Bounds along a uniform stretch of BH₃⁶⁺ (centred triangle)

Two electrons move in the continuum around fixed nuclei: H(1), H(2) and H(3) form an equilateral triangle, at a distance R from B at its centre. In atomic units Ĥ = h₁ + h₂ + 1/r₁₂ + 16.7320…/R, with h = −∇²/2 − 5/r_B − 1/r_H(1) − 1/r_H(2) − 1/r_H(3), and the last term of Ĥ is the Coulomb energy among the centres. A third electron is also added, with its own h and repulsions. The point group is D3h, with B at (0, 0, 0)R, H(1) at (1.00, 0, 0)R, H(2) at (−0.50, 0.87, 0)R and H(3) at (−0.50, −0.87, 0)R. Enclose the lowest singlet, triplet, doublet and quartet at R = 0.8, 1.25 and 2, and the two-electron levels between those sizes.

Bounds are rounded outwards (lower ones down, upper ones up), with a²L rounded down and the tangents' coefficients up. Gaps come from the printed numbers.

Certified lower bounds on the lowest few levels of h are:

R | 1a₁′ | 1e′ | 2a₁′ | 1a₂″
0.8 | −16.250 | −6.618 | −6.073 | −5.945
1.25 | −14.904 | −5.616 | −5.450 | −5.214
2 | −14.002 | −4.681 | −4.645 | −4.541

The electrons' repulsion is positive, so filling those levels gives a lower bound, called bare. Bazley's bound restores part of the repulsion, by the Cauchy–Schwarz inequality 1/r₁₂ ≥ (Q r₁₂ Q)⁻¹ on a set Q of orbital pairs. Correlated Gaussians give the upper bound. If that lies below Bazley's bound ρ on the next level of the same symmetry (or a later one, if several are treated together), their residual, weighted by the inverse kinetic energy, gives a third lower bound (Temple and Lehmann). The lowest singlet has no node and so is totally symmetric, while for other spins the lower bounds are taken over every symmetry and Gaussians are tried in the likeliest. The leading configurations' weights are uncertified. These first tables omit the Coulomb energy among the centres, and give in brackets the gap to the upper bound as a share of the trial function's mean electron repulsion W.

R | lowest singlet found | W | bare | Bazley | ρ | best enclosure
0.8 | ¹A₁′ (1a₁′)² 99% | 2.823 | −32.500 | −29.754 (8.1%) | −21.046 | [−29.5244113, −29.5243979] (0.00047%)
1.25 | ¹A₁′ (1a₁′)² 99% | 2.814 | −29.808 | −27.100 (9.5%) | −19.256 | [−26.83226882, −26.83226084] (0.00028%)
2 | ¹A₁′ (1a₁′)² 98% | 2.815 | −28.004 | −25.258 (8.1%) | −17.646 | [−25.0310783, −25.0310488] (0.0010%)

R | lowest triplet found | W | bare | Bazley | ρ | best enclosure
0.8 | ³E′ 1a₁′ 1e′ 99% | 1.205 | −22.868 | −21.634 (1.3%) | −19.073 | [−21.618520, −21.617947] (0.048%)
1.25 | ³E′ 1a₁′ 1e′ 98% | 1.043 | −20.520 | −19.435 (1.7%) | −17.623 | [−19.417838, −19.417330] (0.049%)
2 | ³A₁′ 1a₁′ 2a₁′ 97% | 0.838 | −18.683 | −17.766 (0.93%) | −16.379 | [−17.758366, −17.758227] (0.017%)

The other symmetries are above −19.394047 at R = 1.25 and above −17.651441 at 2, so ³E′ and ³A₁′ cross between those sizes.

R | lowest doublet found | W | bare | Bazley | ρ | best enclosure
0.8 | ²E′ | 5.065 | −39.118 | −33.933 (5.2%) | −31.86 | [−33.6941, −33.6684] (0.51%)
1.25 | ²A₁′ | 4.560 | −35.424 | −30.660 (6.6%) | −28.942 | [−30.617, −30.3590] (5.7%)
2 | ²A₁′ | 4.305 | −32.685 | −28.194 (5.8%) | −27.057 | [−28.052, −27.946] (2.5%)

R | lowest quartet found | W | bare | Bazley | ρ | best enclosure
0.8 | ⁴A₂′ | 3.182 | −29.486 | −26.150 (1.3%) | −23.875 | [−26.1243, −26.1102] (0.44%)
1.25 | ⁴E′ | 2.485 | −26.136 | −23.336 (1.2%) | −21.589 | [−23.336, −23.305] (1.2%)
2 | ⁴E′ | 2.192 | −23.364 | −20.906 (1.1%) | −19.815 | [−20.906, −20.881] (1.1%)

The other symmetries are above −25.930 at R = 0.8 and above −23.249 at 1.25, so ⁴A₂′ and ⁴E′ cross between those sizes.

R | triplet − singlet with Bazley's bounds | with the best
0.8 | [7.8903979, 8.136053] | [7.9058779, 7.9064643]
1.25 | [7.39726084, 7.682670] | [7.41442284, 7.41493882]
2 | [7.2650488, 7.499773] | [7.2726828, 7.2728513]

Scaling lengths by R turns R²Ĥ into a kinetic energy plus R times a fixed potential, so for the total energy R²E is concave. At each size a, adding the centres' unrounded energy gives totals L ≤ E ≤ U. Chords of a²L bound R²E from below, and the trial function, of kinetic energy T, gives the tangent a²T + a(U − T)R from above. U is raised by 0.0001, which covers the rounding of T for R ≥ a/2.

a | singlet [L, U] | T | a²L | tangent | halfway to the next size
0.8 | [−8.6094, −8.6092] | 22.1250 | −5.5101 | 14.1600 − 24.5873R | E(1.025) ∈ [−12.7, −10.5]
1.25 | [−13.4467, −13.4465] | 22.0265 | −21.0105 | 34.4165 − 44.3412R | E(1.625) ∈ [−16.7, −14.2]
2 | [−16.6651, −16.6649] | 22.0305 | −66.6604 | 88.1220 − 77.3908R | —

a | triplet [L, U] | T | a²L | tangent | halfway to the next size
0.8 | [−0.7035, −0.7027] | 16.1203 | −0.4503 | 10.3170 − 13.4584R | E(1.025) ∈ [−4.7, −3.3]
1.25 | [−6.0322, −6.0315] | 15.0532 | −9.4254 | 23.5207 − 26.3558R | E(1.625) ∈ [−8.9, −7.3]
2 | [−9.3924, −9.3921] | 14.7578 | −37.5696 | 59.0312 − 48.2998R | —